The first electron miniband of a CdTe/CdMgTe superlattice with four layers in 13 nm

At zero in-plane momentum, an electron's envelope u(z) has H = −(d/dz) p (d/dz) + V, with p = (38.1/m) meV nm² for a relative mass m. These model layers repeat without end:

layer | material | d (nm) | V (meV) | m
1 | Cd0.7Mg0.3Te | 1.5 | 360 | 0.12
2 | CdTe | 4 | 0 | 0.1
3 | Cd0.7Mg0.3Te | 1.5 | 360 | 0.12
4 | CdTe | 6 | 0 | 0.1

Enclose miniband 1 for all Bloch vectors, in meV.

All bounds are rounded outwards (lower ones down, upper ones up). Widths, gaps and percentages come from the printed bounds.

A free (Neumann) cut lets u jump, so it can only lower the levels. A hard (Dirichlet) one forces u = 0, and can only raise them. Neither leaves any dependence on the Bloch vector. Cutting all four interfaces leaves boxes with levels V + p(jπ/d)², from j = 0 if free and j = 1 if hard. Here p ≈ 317.50, 381.00, 317.50, 381.00 and pπ²/d² ≈ 1392.7, 235.02, 1392.7, 104.45. Rounded outwards, the free levels start 0, 0 and the hard ones 105, 236.

Cutting through the middles of layers 1 and 3 leaves two wells.

between layers | lowest free levels ≥ | lowest hard levels ≤
1 and 3 | 69.5 | 124.9
3 and 1 | 42.8, 173.8 | 67.1, 268.7

Sorted, these put miniband 1 in [42.8, 67.1] and miniband 2 above 69.5, which proves a gap between them.

Each level is certified by a count. A layer's solution with end values u and w gives ⟨H − E⟩ = a(u² + w²) − 2buw, where q = √(|E − V|/p), a = pq cot qd and b = pq/sin qd (hyperbolic if E < V). Adding these forms gives an exact Schur complement, a cyclic matrix in which neighbouring interfaces couple by −b (the last by +b if u is antiperiodic). So the levels below E number Σ ⌊qd/π⌋, over layers with E > V, plus that matrix's negative pivots (Wittrick–Williams).

By Floquet theory the bottom of miniband 1 is the first periodic level. At E = 48.7, with p and q unrounded in the later columns:

layer | E − V | q | qd | a | b
1 | −311.3 | 0.9902 | 1.485 | 348.367 | 150.072
2 | 48.7 | 0.3575 | 1.430 | 19.295 | 137.575
3 | −311.3 | 0.9902 | 1.485 | 348.367 | 150.072
4 | 48.7 | 0.3575 | 2.145 | −88.145 | 162.247

From the interface before layer 1, the diagonal is 260.222, 367.662, 367.662, 260.222 and the corner entry −162.247. These rounded entries have pivots 260, 281, 300, 0.18, of the same signs as the exact ones, so the count is 0 + 0 = 0 and the bottom is above 48.7.

The top of miniband 1 is the first antiperiodic level. At E = 53.8:

layer | E − V | q | qd | a | b
1 | −306.2 | 0.9820 | 1.473 | 346.38 | 150.87
2 | 53.8 | 0.3758 | 1.503 | 9.71 | 143.50
3 | −306.2 | 0.9820 | 1.473 | 346.38 | 150.87
4 | 53.8 | 0.3758 | 2.255 | −116.69 | 184.70

From the interface before layer 1, the diagonal is 229.69, 356.09, 356.09, 229.69 and the corner entry 184.70. These rounded entries have pivots 230, 257, 276, −1.1, of the same signs as the exact ones, so the count is 0 + 1 = 1 and the top is below 53.8.

Bisecting on the same count gives the levels for each choice of cut:

cut at | bottom ≥ | top ≤ | excess over the last row's width | time
every interface | 0 | 105 | 1975% | –
every barrier | 42.8 | 67.1 | 380% | 0.2 s
middle of layer 1 only | 46.5 | 58.2 | 131% | 84 ms on average
middle of layer 2 only | 48.70 | 53.76 | none to these digits | –
middle of layer 3 only | 46.5 | 58.2 | 131% | –
middle of layer 4 only | 48.7 | 88.4 | 685% | –
no cut | 48.70 | 53.76 | – | 58 ms

The free cut in layer 1 loses about 2.2 at the bottom. Adding γu² just after it and subtracting γu² just before it changes nothing in the uncut crystal, but makes the bound 48.06 at γ = −52, 48.70 at γ = −100 and 31.82 at γ = −210 meV nm. These γ are chosen from the uncut crystal's edge state, as about half, once and twice its p(du/dz)/u ≈ −105 there.

With no cut, the bottom is also at most 48.71 and the top at least 53.75, so the width lies in [5.04, 5.06]. Miniband 2 starts in [88.38, 88.39], so the gap above lies in [34.62, 34.64].